The ground-state spin of Cr₈Ni as a ring of 9

Sites 1…8 are Cr³⁺ (s = 3/2); site 9 is Ni²⁺ (s = 1). H = Σ J Sᵢ·Sⱼ over 9 bonds (model values, cm⁻¹):
J = 14 on 1–9, 8–9
J = 12 on 1–2, 2–3, 3–4, 4–5, 5–6, 6–7, 7–8
Without diagonalizing, which total spin from 0 to 13 has the least energy E(S)? M is the total Sᶻ.

Bounds are rounded outwards (lower ones down, upper ones up) unless marked “about”. Differences and the percentage come from the printed bounds.

Lieb–Mattis fails on the loop 1–2–3–4–5–6–7–8–9–1, with its 9 antiferromagnetic bonds. A best collinear state turns 2, 4, 6, 8 down and frustrates 1–9, for an energy −231 + 2×21 = −189 and |M| = 1.

S(A) sums the spins on the sites A, and a ⊗ b → c gives the sizes of two spins and of their sum. In a coupled state Sᵢ acts as gᵢS(A) (projection theorem), with g = 1 at first. Joining A to B adds the energy K times the product S(A)·S(B), where K = Σ J gᵢgⱼ over the bonds between them:
  Align S(6,8) to 3: g = 1/2.
  S(6,8) with S₇, 3 ⊗ 3/2 → 3/2: product (3.75 − 12 − 3.75)/2 = −6, K = 2×12×(1/2) = 12, energy −72; g scales by (12 − 6)/3.75 = 8/5 and −3/5.
  S₁ with S₉, 3/2 ⊗ 1 → 1/2: product (0.75 − 3.75 − 2)/2 = −2.5, K = 14, energy −35; g scales by (3.75 − 2.5)/0.75 = 5/3 and −2/3.
  S₄ with S(6,7,8), 3/2 ⊗ 3/2 → 3: product (12 − 3.75 − 3.75)/2 = 2.25, K = 0, energy 0; g scales by 1/2 and 1/2.
  S(4,6,7,8) with S₅, 3 ⊗ 3/2 → 3/2: product (3.75 − 12 − 3.75)/2 = −6, K = 12×(1/2) + 12×(2/5) = 10.8, energy −64.8; g scales by (12 − 6)/3.75 = 8/5 and −3/5.
  S(1,9) with S₂, 1/2 ⊗ 3/2 → 1: product (2 − 0.75 − 3.75)/2 = −1.25, K = 12×(5/3) = 20, energy −25; g scales by (0.75 − 1.25)/2 = −1/4 and 5/4.
  S(1,2,9) with S(4…8), 1 ⊗ 3/2 → 5/2: product (8.75 − 2 − 3.75)/2 = 1.5, K = 14×(1/6)×(16/25) = 112/75, energy 2.24; g scales by (2 + 1.5)/8.75 = 2/5 and 3/5.
  S(1,2,4…9) with S₃, 5/2 ⊗ 3/2 → 1: product (2 − 8.75 − 3.75)/2 = −5.25, K = 12×(1/2) + 12×(12/25) = 11.76, energy −61.74.
So min E ≤ −72 − 35 − 64.8 − 25 + 2.24 − 61.74 = −256.3, with S = 1. A matrix-product state certifies E(0) ≤ −286.06. Any sector with a lower bound above that is out.

Split H − 44M into solvable pieces, whose minima add up to a lower bound. M′ is a piece's own M:
  11 S₁·S₂ − 22M′ is least at 3/2 ⊗ 3/2 → 1: 11×(−2.75) − 22×1 = −52.25; likewise S₇·S₈
  13 S₁·S₉ − 20M′ is least at 3/2 ⊗ 1 → 3/2: 13×(−1) − 20×(3/2) = −43; likewise S₈·S₉
  12 S₂·S₃ − 20M′ is least at 3/2 ⊗ 3/2 → 1: 12×(−2.75) − 20×1 = −53; likewise S₆·S₇
  12 S₃·S₄ − 24M′ is least at 3/2 ⊗ 3/2 → 1: 12×(−2.75) − 24×1 = −57; likewise S₅·S₆
  12 S₄·S₅ − 20M′ is least at 3/2 ⊗ 3/2 → 1: 12×(−2.75) − 20×1 = −53
  S₁·S(2,9) − 2M′ is least at 3/2 ⊗ 5/2 → 1: −5.25 − 2×1 = −7.25; likewise S₈·S(7,9)
Bonds in several pieces get their full J: 11 + 1 = 12 on 1–2; 13 + 1 = 14 on 1–9 (and bonds equivalent by symmetry). The pieces' fields total 22 + 20 + 2 = 44 on 1, 2, 7, 8; 24 + 20 = 44 on 3, 4, 5, 6; 2×20 + 2×2 = 44 on 9. The sum is −2×52.25 − 2×43 − 2×53 − 2×57 − 53 − 2×7.25 = −478, so at M = S, E(S) ≥ −478 + 44S. That reaches −286.06 at S ≈ 4.36, and excludes S ≥ 5.

A moment bound minimizes ⟨H⟩ requiring only ⟨O†O⟩ ≥ 0 for spin polynomials O of a given degree (at degree 3, scalars and vectors on connected sites), and that S² acts as S(S+1) in the moments used. Optimality adds two facts about a sector's lowest state: ⟨[H, Sᵢ·Sⱼ×Sₖ]⟩ = 0, and ⟨[O, [H, O]]⟩ ≥ 0 for O = Σ c Sᵢ·Sⱼ. Certified bounds on E(S) (costs are for S = 0), with a dash where one wasn't run:
S | multiplets | degree 1 (20 moments, <0.1 s) ≥ | degree 2 (366, 0.4 s) ≥ | + optimality (366, 0.8 s) ≥ | + degree 3 (798, 2 s) ≥ | trial ≤
0 | 1000 | −367.02 | −288.79 | −288.45 | −286.78 | −286.06
1 | 2764 | −364.40 | −286.05 | −285.40 | −283.74 | −281.87
2 | 3905 | −353.80 | −275.95 | – | – | –
3 | 4256 | −337.90 | −259.47 | – | – | –
4 | 3900 | −316.69 | −236.62 | – | – | –
The spins not listed are already excluded.

Degree 1 removes none; degree 2 removes S = 1 to 4. E(0) is enclosed to 0.72 cm⁻¹ (0.25% of 286.06). So the ground state has S = 0, and not the collinear 1. The lowest level of another spin lies between −283.74 + 286.06 = 2.32 and −281.87 + 286.78 = 4.91 cm⁻¹ higher. In H − hM, no higher spin crosses before h = 2.32 cm⁻¹, about 2.5 T at g = 2 (0.9337 cm⁻¹ per tesla).

Uncertified, symmetrized ⟨Sᵢ·Sⱼ⟩ at S = 0 in the last relaxation (trial state in brackets), for one bond of each symmetry class: −3.02 (−3.02) on 1–2, −1.79 (−1.79) on 1–9, −2.58 (−2.56) on 2–3, −2.97 (−2.97) on 3–4, −2.58 (−2.56) on 4–5.